Onsager's bound for 36 ions in a round harmonic trap

36 classical point ions move in three dimensions: 10 of kind A (charge q = 1, stiffness s = 1), 4 of kind B (charge q = 1, stiffness s = 3), 10 of kind C (charge q = 2, stiffness s = 4) and 12 of kind D (charge q = 1, stiffness s = 8). A pair at distance r has the energy qq′/r, and the trap gives each particle qsρ²/2, where ρ is its distance from the centre. A charge 4 of the same sign is fixed at the centre. Enclose the lowest energy E₀.

Bounds are rounded outwards (lower ones down, upper ones up). Percentage gaps come from the printed bounds.

Onsager's idea is to smear each charge over a ball of radius a. By Newton's theorem that can only lower the repulsions, and it adds the self-energy 3q²/(5a). The result is a charged fluid, whose energy is convex in its density, so it can't lie below the fluid's equilibrium.

The fluid. A layer that encloses the charge y balances at ρ³ = y/s, and adds (3/2)(sy²)^(1/3) per unit charge, whose integral is 0.9(sy⁵)^(1/3). Stiffer kinds lie inside, with empty gaps between them.
kind | y | ρ | energy
D | 4 to 16 | 0.794 to 1.26 | 164.7
C | 16 to 36 | 1.587 to 2.08 | 415.6
B | 36 to 40 | 2.289 to 2.371 | 97.8
A | 40 to 50 | 3.42 to 3.684 | 189.7
The total is 867.8.

Smearing also raises a particle's trap energy by (3/10)qsa². The two costs are least at a³ = q/s, when the ball has the fluid's density, and then total 0.9q²/a. The table uses the unrounded a.
kind | a | cost each | cost in all
A | 1 | 0.9 | 9.0
B | 0.6934 | 1.29802 | 5.2
C | 0.7937 | 4.53572 | 45.4
D | 0.5 | 1.8 | 21.6
Subtracting 81.2 gives E₀ ≥ 786.6.

The best of 300 numerical descents gives 786.6 ≤ E₀ ≤ 801.1. Its particles lie at these ρ:
kind | fluid | crystal | 2a | median distance to the nearest particle of any kind
A | 3.42–3.68 | 10 at 3.48–3.49 | 2.00 | 2.29
B | 2.29–2.37 | 4 at 2.13–2.16 | 1.39 | 1.25
C | 1.59–2.08 | 10 at 1.78–1.79 | 1.59 | 1.17
D | 0.79–1.26 | 12 at 1.02–1.07 | 1.00 | 0.94

Overlapping balls account for under 0.1% of the gap (uncertified, from unrounded values): 2 BD pairs within 1.19, the closest at 1.17 (under 0.1%); 30 CD pairs within 1.29, the closest at 1.16 (under 0.1%) and 12 DD pairs within 1.00, the closest at 0.92 (under 0.1%). The rest is the smeared crystal's energy above the fluid's. Relative to the correlation energy, 66.70, by which the crystal undercuts the 867.8 of the fluid, the gap is 22%. Other shapes, each at its best size, do no better:
smearing | lower bound | gap
hollow spheres | 782.6 | 28%
Gaussian clouds | 783.9 | 26%
balls of one radius, 0.693 | 782.1 | 28%

By the virial theorem the trap holds a third of E₀, so in any ground state its energy is between 262.2 and 267.1.